A spin glass with unequal bonds on the triangular lattice, repeating every 9 sites

The infinite triangular lattice consists of the integer points (x, y), with metric R² = x² + xy + y². Spins σ = ±1 have H = −Σ J σσ′, with bonds on the pairs at R² = 1. The couplings have periods (3,0) and (0,3). Counting x from 0 along each row, the rows y = 0 to 2 of a cell are abc, def, ghi. Two letters name a bond, which may cross into the next cell. Unless listed, J = 1.

Sample 1: J = −1 on df, ef, eg; J = −2 on ab; J = 2 on ac, ci; J = −3 on bi; J = 3 on ag, ah, cf, dg, di.
Sample 2: J = −1 on ab, bd, be, ci, df, gi; J = −2 on ce, hi; J = 2 on ag, cf; J = −3 on ah, bi; J = 3 on bc, de, dg, fh, fi.
Sample 3: J = −1 on ad, bc, cf, gi, hi; J = 2 on be, df, fi; J = −3 on ah; J = 3 on bi, dg, ef, gh.
Sample 4: J = −1 on bi, de; J = −2 on cg; J = 2 on af, ce, cf, ci; J = 3 on ad, ag, bc.

Bound each sample's ground-state energy per cell, E₀, over all configurations of the infinite lattice.

Per cell, E = −S + 2W, where S is the sum of the strengths |J|, and W is that sum over the broken (positive) terms. A loop with a negative product of J is frustrated: it must break a bond. If such loops are weighted so that those through each term add to at most its strength, their total weight is at most W. Those tried here repeat no letter, and loops must close in the infinite lattice.

Sample 1 has S = 42. Its shortest candidates have 3 terms (abd, abh, adf, bci, bhi, cef, deg, dfi, efh, egh), and the best weights give W ≥ 6. Breaking bc, bd, bh, df, ef, eg in every cell would pay for these, but gives abed no break. Allowing up to 4 terms (24 candidates) gives 7.
The certificate puts weight 1 on abd, bhi, bci, deg, dfi, efh, beci. So E₀ ≥ −42 + 2·7 = −28.
Setting σ = +1 only on b breaks bc, bd, be, bh, df, ef, eg, so W = 7 and E₀ = −28. The shortest loops proved 86% of W. A ground state can break terms with spare strength only at zero density, and here these are ab, ac, af, ag, ah, cf, cg, dg, di, gh, gi.

Sample 2 has S = 45. Its shortest candidates have 3 terms (adf, agh, cef, dfi, dgi, fhi), and the best weights give W ≥ 6. Breaking df, ef, gh, gi, hi in every cell would pay for these, but gives ageh no break. Allowing up to 4 terms (18 candidates) gives 8.
The certificate puts weight 2 on fhi; 1 on adf, agh, cef, dgi, ageh, bhfi. So E₀ ≥ −45 + 2·8 = −29.
Setting σ = −1 only on b, c, f, h, and reversing all spins with each step of (3,0), breaks df, di, ef, eh, fi, gh, so W = 8 and E₀ = −29. The shortest loops proved 75% of W. Strength is spare on ab, ac, ah, bc, bd, be, bi, ce, cf, cg, ci, de, dg.

Sample 3 has S = 40. Its shortest candidates have 3 terms (abd, abh, acf, adf, agh, bce, bci, bhi, cef, cgi, dgi, fhi), and the best weights give W ≥ 7. Breaking ad, ag, bc, bh, cf, gi, hi in every cell would pay for these, but gives acgh no break. Allowing up to 4 terms (24 candidates) gives 8.
The certificate puts weight 1 on adf, agh, abh, bci, cef, dgi, fhi, acgh. So E₀ ≥ −40 + 2·8 = −24.
Setting σ = +1 on the whole cell breaks ad, ah, bc, cf, gi, hi, so W = 8 and E₀ = −24. The shortest loops proved 88% of W. Strength is spare on bd, be, bi, de, df, dg, ef, eg, eh, fi, gh.

Sample 4 has S = 38. Its shortest candidates have 3 terms (acg, bci, bde, bhi, cgi, deg), and the best weights give W ≥ 4.
The certificate puts weight 1 on acg, bhi, cgi, deg. So E₀ ≥ −38 + 2·4 = −30.
Setting σ = +1 on the whole cell breaks bi, cg, de, so W = 4 and E₀ = −30. Strength is spare on ab, ad, af, ag, ah, bc, bd, be, ce, cf, ci, df, di, ef, eh, fh, fi, gh.

All this took 0.1 s.